Casimir bounds for Cu₁₀ as an open chain of 10

All 10 sites are Cu²⁺ (s = 1/2). H = Σ J Sᵢ·Sⱼ over 9 bonds (model values, cm⁻¹):
J = 10 on 1–2, 2–3, 3–4, 5–6, 7–8, 8–9, 9–10
J = −10 on 4–5, 6–7
Bound E₀, the lowest of its 1024 energies, by splitting H into solvable pieces.

Bounds are rounded outwards (lower ones down, upper ones up). Gaps, the slack and its shares come from the printed numbers.

If H is a sum of pieces, E₀ is at least the sum of their lowest eigenvalues. S(A) sums the spins on the sites A, so S(A)² = Σ s(s+1) + 2Σ Sᵢ·Sⱼ. Two such spins of sizes a and b, coupled to c (written a ⊗ b → c), have S(A)·S(B) = [c(c+1) − a(a+1) − b(b+1)]/2. Images are under (1 10)(2 9)(3 8)(4 7)(5 6).

Minimizing each bond, E₀ ≥ −7×10×(1/2)×(1/2 + 1) − 2×10×(1/2)×(1/2) = −57.5. That would need S₂·S(1,3) = −2×0.75 = −1.5, below its minimum −1.

A star is a site with some of its neighbours. A linear program shares the couplings among stars:
  10 S₃·S(2,4) ≥ −10×(1/2)×(1 + 1) = −10; likewise S₈·S(7,9)
  10 S₁·S₂ ≥ −10×(1/2)×(1/2 + 1) = −7.5; likewise S₉·S₁₀
  −10 S₄·S₅ ≥ −10×(1/2)×(1/2) = −2.5; likewise S₆·S₇
  10 S₅·S₆ ≥ −10×(1/2)×(1/2 + 1) = −7.5
So E₀ ≥ −2×10 − 2×7.5 − 2×2.5 − 7.5 = −47.5.

Any state's mean energy bounds E₀ from above. A collinear state with 2, 4, 5, 8, 10 down satisfies every bond and gives −9×2.5 = −22.5. In a coupled state Sᵢ acts as gᵢS(A) (projection theorem), with g = 1 at first. Joining A to B adds the energy K times the product S(A)·S(B), where K = Σ J gᵢgⱼ over the bonds between them:
  Align S(7,9) to 1: g = 1/2.
  Align S(8,10) to 1: g = 1/2.
  S₁ with S₂, 1/2 ⊗ 1/2 → 0: product (0 − 0.75 − 0.75)/2 = −0.75, K = 10, energy −7.5.
  S₅ with S₆, 1/2 ⊗ 1/2 → 0: product (0 − 0.75 − 0.75)/2 = −0.75, K = 10, energy −7.5.
  S₃ with S₄, 1/2 ⊗ 1/2 → 0: product (0 − 0.75 − 0.75)/2 = −0.75, K = 10, energy −7.5.
  S(7,9) with S(8,10), 1 ⊗ 1 → 0: product (0 − 2 − 2)/2 = −2, K = 3×10×(1/2)×(1/2) = 7.5, energy −15.
So E₀ ≤ −3×7.5 − 15 = −37.5, with S = 0.

method | certified E₀ | relative gap to −41.3799
9 bonds | ≥ −57.500 | 39%
+ 8 stars | ≥ −47.500 | 15%
+ mixtures of S(A)², S(B)², S(A)·S(B) (0.8 s) | ≥ −47.500 | 15%
SDP, ⟨O†O⟩ ≥ 0 for O linear in the spins (25 moments, <0.1 s) | ≥ −67.501 | 63%
SDP, O quadratic (355 moments, 0.2 s) | ≥ −41.3810 | 0.0027%
collinear | ≤ −22.500 | 46%
coupled | ≤ −37.500 | 9.4%
diagonalization (blocks ≤ 90, <0.1 s) | −41.3800 to −41.3799 | 0

Uncertified ⟨Sᵢ·Sⱼ⟩, averaged over images, in the ground state (coupled state in brackets): −0.678 (−0.625) on 1–2, −0.259 (−0.250) on 2–3, −0.652 (−0.625) on 3–4, 0.137 (0.000) on 4–5, −0.687 (−0.750) on 5–6. The last split's slack, −41.3799 + 47.5 = 6.1201, divides among its pieces by how far their means in that state (from unrounded correlations) exceed their minima:
piece | mean | minimum | share with images
−10 S₄·S₅ | −1.37 | −2.5 | 37%
10 S₃·S(2,4) | −9.11 | −10 | 29%
10 S₁·S₂ | −6.78 | −7.5 | 24%
10 S₅·S₆ | −6.87 | −7.5 | 10%

Diagonalization finds S = 0 for the ground state. It puts other total spins, led by 1, above −35.811, so at least 5.5689 cm⁻¹ higher.